A renormalized lower bound for a spin-½ chain with XX and XZ terms

Each site n ∈ ℤ has a spin ½, with Pauli matrices Xₙ, Yₙ, Zₙ, and

H = Σₙ [−XₙXₙ₊₁ + 1.5 XₙZₙ₊₁].

Bound the ground-state energy per site, e, by consistent marginals that a matrix-product tensor compresses.

Bounds are rounded outwards (lower ones down, upper ones up). Gaps come from the printed numbers.

Take the matrix-product state with A(↑) = [[12, −2], [2, −1]] and A(↓) = [[−7, −3], [3, 1]]. On the entries 11, 12, 22 of a symmetric M, its transfer map M → ΣAMAᵀ is [[193, −6, 13], [3, −32, −1], [13, 2, 2]], with leading eigenvalue 193.80. Contracting with the left and right fixed points [[0.936, −0.012], [−0.012, 0.064]] and [[0.936, 0.012], [0.012, 0.064]] (shown rounded) gives ⟨XₙXₙ₊₁⟩ = 0.7237 and ⟨XₙZₙ₊₁⟩ = −0.4707, so e ≤ −1.4297. Bond dimension χ = 16 gives e ≤ −1.430279. The best product state found has −1.401388, which puts the correlation energy at about 0.028891. Gaps to −1.430279, in brackets below, are fractions of that.

Minimizing the energy over density matrices of a window whose left and right marginals agree gives e ≥ −1.803 on 2 sites (13×), −1.458 on 3 (96%), −1.458 on 4 (96%), −1.4343 on 5 (14%), −1.4343 on 6 (14%) and −1.43100 on 7 (2.5%), the last in 2 s.

Beyond six sites, keep only ω = (1⊗W⊗1)ρ(1⊗W⊗1)ᵀ, of side 4χ², where W sends the inner spins to the product of their matrices: ↑↑ → [[140, −22], [22, −3]], ↑↓ → [[−90, −38], [−17, −7]], ↓↑ → [[−90, 17], [38, −7]], ↓↓ → [[40, 18], [−18, −8]], and so on. If R and L multiply in one more spin's matrix on the right and on the left, the next length's ω′ ⪰ 0 has tr_right ω′ = (1⊗R)ω(1⊗R)ᵀ and tr_left ω′ = (L⊗1)ω(L⊗1)ᵀ. The true state meets all these conditions whatever the tensor, so each entry below is a lower bound on e. A column ends when it stalls, closes the gap or grows costly.

sites | side of ρ | the tensor above | a χ = 3 tensor with energy −1.430277 | a χ = 4 tensor with energy −1.430279
8 | 256 | −1.43123 (3.3%), 0.3 s | −1.43100 (2.5%), 0.9 s | −1.43100 (2.5%), 3 s
12 | 4096 | −1.43121 (3.2%), 0.5 s | −1.430328 (0.17%), 3 s | −1.430314 (0.12%), 14 s
16 | 65536 | not run | −1.430321 (0.15%), 4 s | −1.430298 (0.066%), 25 s
24 | 2²⁴ | not run | −1.430321 (0.15%), 5 s | −1.430298 (0.066%), 51 s

Compression leaves a gap of 0.000019 at best in this table, 38 times smaller than the 0.000721 of seven full sites. A random χ = 2 tensor gives −1.4315 (4.2%) on 12 sites. Altogether −1.430298 ≤ e ≤ −1.430279. The lower bound comes from the table's entry for 16 sites and χ = 4, and the upper from the state with χ = 16, by separate certificates that are not printed.

uncertified mean | optimum on 16 sites, χ = 4 | a trial state of large χ
XₙXₙ₊₁ | 0.7288 | 0.7289
XₙZₙ₊₁ | −0.4677 | −0.4676